The second heavy-hole miniband of a GaAs/AlGaAs superlattice with four layers in 7.5 nm

At zero in-plane momentum, a heavy hole's envelope u(z) has H = −(d/dz) p (d/dz) + V, with p = (38.1/m) meV nm² for a relative mass m. These model layers repeat without end:

layer | material | d (nm) | V (meV) | m
1 | Al0.3Ga0.7As | 1 | 150 | 0.38
2 | GaAs | 2.5 | 0 | 0.35
3 | Al0.3Ga0.7As | 1.5 | 150 | 0.38
4 | GaAs | 2.5 | 0 | 0.35

Enclose miniband 2 for all Bloch vectors, in meV.

All bounds are rounded outwards (lower ones down, upper ones up). Widths, gaps and percentages come from the printed bounds.

A free (Neumann) cut lets u jump, so it can only lower the levels. A hard (Dirichlet) one forces u = 0, and can only raise them. Neither leaves any dependence on the Bloch vector. Cutting all four interfaces leaves boxes with levels V + p(jπ/d)², from j = 0 if free and j = 1 if hard. Here p ≈ 100.3, 109, 100.3, 109 and pπ²/d² ≈ 990, 172, 440, 172. Rounded outwards, the free levels start 0, 0, 150 and the hard ones 172, 172, 590.

Cutting through the middles of layers 1 and 3 leaves two wells.

between layers | lowest free levels ≥ | lowest hard levels ≤
1 and 3 | 38.5, 160.7 | 81.6, 324.1
3 and 1 | 38.5, 160.7 | 81.6, 324.1

Sorted, these put miniband 2 in [38.5, 81.6] and miniband 3 above 160.7, which proves a gap between them.

Each level is certified by a count. A layer's solution with end values u and w gives ⟨H − E⟩ = a(u² + w²) − 2buw, where q = √(|E − V|/p), a = pq cot qd and b = pq/sin qd (hyperbolic if E < V). Adding these forms gives an exact Schur complement, a cyclic matrix in which neighbouring interfaces couple by −b (the last by +b if u is antiperiodic). So the levels below E number Σ ⌊qd/π⌋, over layers with E > V, plus that matrix's negative pivots (Wittrick–Williams).

By Floquet theory the bottom of miniband 2 is the second antiperiodic level. At E = 59.2, with p and q unrounded in the later columns:

layer | E − V | q | qd | a | b
1 | −90.8 | 0.9516 | 0.952 | 128.847 | 86.589
2 | 59.2 | 0.7374 | 1.844 | −22.462 | 83.360
3 | −90.8 | 0.9516 | 1.427 | 107.069 | 48.579
4 | 59.2 | 0.7374 | 1.844 | −22.462 | 83.360

From the interface before layer 1, the diagonal is 106.385, 106.385, 84.607, 84.607 and the corner entry 83.360. These rounded entries have pivots 106, 35.9, −109, 0.037, of the same signs as the exact ones, so the count is 0 + 1 = 1 and the bottom is above 59.2.

The top of miniband 2 is the second periodic level. At E = 81.6:

layer | E − V | q | qd | a | b
1 | −68.4 | 0.8260 | 0.826 | 122.09 | 89.71
2 | 81.6 | 0.8658 | 2.164 | −63.61 | 113.71
3 | −68.4 | 0.8260 | 1.239 | 97.99 | 52.38
4 | 81.6 | 0.8658 | 2.164 | −63.61 | 113.71

From the interface before layer 1, the diagonal is 58.48, 58.48, 34.38, 34.38 and the corner entry −113.71. These rounded entries have pivots 58.5, −79.1, 198, −0.99, of the same signs as the exact ones, so the count is 0 + 2 = 2 and the top is below 81.6.

Bisecting on the same count gives the levels for each choice of cut:

cut at | bottom ≥ | top ≤ | excess over the last row's width | time
every interface | 0 | 172 | 670% | –
every barrier | 38.5 | 81.6 | 93% | 0.3 s
middle of layer 1 only | 49.9 | 81.6 | 42% | 61 ms on average
middle of layer 2 only | 54 | 161 | 379% | –
middle of layer 3 only | 59.20 | 81.53 | none to these digits | –
middle of layer 4 only | 54 | 161 | 379% | –
no cut | 59.20 | 81.53 | – | 73 ms

With no cut, the bottom is also at most 59.21 and the top at least 81.52, so the width lies in [22.31, 22.33]. Miniband 1 ends in [49.96, 49.97], so the gap below lies in [9.23, 9.25]. Miniband 3 starts in [160.77, 160.78], so the gap above lies in [79.24, 79.26].